Free energy of the three-state Potts model with couplings of both signs on the square lattice with third neighbours

The infinite square lattice with third neighbours has a site at each integer (x,y). Sites that differ by (1,0) or (0,1) share a bond of type 1, and those that differ by (2,0) or (0,2) share a bond of type 2. Each site has one of the colours a, b, c, and δᵢⱼ is 1 for equal colours and 0 otherwise. The Boltzmann weight has a factor (3/2)^δᵢⱼ for each bond of type 1 and (2/3)^δᵢⱼ for each bond of type 2. Z sums these weights on a box of N sites with free boundaries. Bound p = lim (ln Z)/N, which is −βf per site.

Bounds are rounded outwards (lower ones down, upper ones up). Gaps and percentages come from the printed numbers.

The best product state found is uniform. By Gibbs–Bogoliubov, p is at least any state's entropy plus its mean log weight, here ln 3 + (2/3) ln(3/2) + (2/3) ln(2/3), so p ≥ 1.0986.

Order the sites by y, then x, and write the weight as a product of one factor W per site, which depends on that site and on a few earlier ones, its shield. Summing over the last site turns its W into a number R(shield), and so on backwards, so each site multiplies Z by between min R and max R. Moving a positive factor from some sites in one W to their translates in another leaves p unchanged, and can make R more even. Site 0 is the origin, and its shield is the first k of 1, 2, … = (−1,0), (−2,0), (0,−1), (0,−2), (1,−1), (2,−1), (2,−2), (1,−2), (3,−1), (3,−2). Shield states are listed up to permuting the colours.

With nothing moved, only the sites that interact with site 0 matter.
W = (3/2)^(δ₀₁ − δ₀₂ + δ₀₃ − δ₀₄), so R(aaaa) = R(aabb) = R(abba) = 3, R(abab) = 9/4 + 4/9 + 1 = 133/36, R(abac) = 9/4 + 2×2/3 = 43/12, R(abcb) = 2×3/2 + 4/9 = 31/9, and otherwise R = 19/6.
Hence 3 ≤ e^p ≤ 133/36, and 1.098 ≤ p ≤ 1.307.

At k = 4, move factors from 3,4 to 0,3.
W = (3/2)^(δ₀₁ − δ₀₂ + δ₀₃ − δ₀₄) · (8/9)^(δ₀₃ − δ₃₄), so R(aaaa) = R(aabb) = 13/4, R(abaa) = 27/8, R(abab) = 31/9, R(abac) = 10/3, R(abba) = 2 + 8/9 = 26/9, R(abbb) = 27/16 + 2/3 + 9/8 = 167/48, R(abbc) = 55/18, R(abcb) = 59/18, R(abcc) = 55/16, and otherwise R = 3.
Hence 26/9 ≤ e^p ≤ 167/48, and 1.060 ≤ p ≤ 1.247.

At k = 5, move factors from 1,2 to 0,1; 1,3 to 0,5; 3,4 to 0,3; 3,5 to 1,0 and 2,3 to 1,5.
W = (3/2)^(δ₀₁ − δ₀₂ + δ₀₃ − δ₀₄) · (15/16)^(δ₀₁ − δ₀₅ − δ₁₂ + δ₁₃) · (20/21)^(δ₀₃ − δ₃₄) · (54/53)^(δ₀₁ − δ₁₅ + δ₂₃ − δ₃₅). The 41 sums run from R(abaaa) = 1.3802 + 0.6322 + 0.9483 ≈ 2.961 to R(abbbc) = 1.533 + 0.679 + 1.141 = 3.353.
Hence, rounding outwards, 2.960 ≤ e^p ≤ 3.354, and 1.085 ≤ p ≤ 1.211.

Next, arbitrary moved factors are optimized for each side separately, the lower one by a local search. The upper bound is then the Markov entropy decomposition, which replaces the entropy per site by that of a site given its shield. Gaps are relative to Δ = p − 1.0986, the gain over uniformly random states, which is 0.0649 at the midpoint of the best bounds.
k | shield states | p ≥ | p ≤ | gap/Δ | time
4 | 14 | 1.098 | 1.211 | 174% | 0.05 s
5 | 41 | 1.099 | 1.200 | 156% | 0.09 s
6 | 122 | 1.127 | 1.195 | 105% | 0.1 s
7 | 365 | 1.131 | 1.186 | 85% | 0.3 s
8 | 1,094 | 1.153 | 1.172 | 29% | 0.6 s
9 | 3,281 | 1.155 | 1.172 | 26% | 2 s
10 | 9,842 | 1.1585 | 1.1684 | 15% | 11 s

Adding (1,−2) at k = 8 divides the gap by 2.9, while adding (3,−1) at k = 9 removes 11% of it. The table's lower bounds first beat the product state's at k = 5. The Bethe approximation, 1.1713, lies 4.5% of Δ above the best upper bound. At k = 7, the upper bound is 1.307 with nothing moved, no better with one-site factors, 1.190 with pairs and 1.186 with triples, as with all factors.

The local distribution that attains the k = 10 upper bound has, uncertified, ⟨δᵢⱼ⟩ = 0.411 on type 1 and ⟨δᵢⱼ⟩ = 0.245 on type 2, against 0.333 and 0.333 in the product state. With the weight (2/3)^(δᵢⱼ) changed to w^(δᵢⱼ), w = 5/9 gives p ≤ 1.0869 and w = 4/5 gives p ≤ 1.2660. As p is convex in ln w, with slope 2⟨δᵢⱼ⟩ on type 2, chords to p ≥ 1.1585 prove 0.196 ≤ ⟨δᵢⱼ⟩ ≤ 0.295, averaged over bonds of type 2.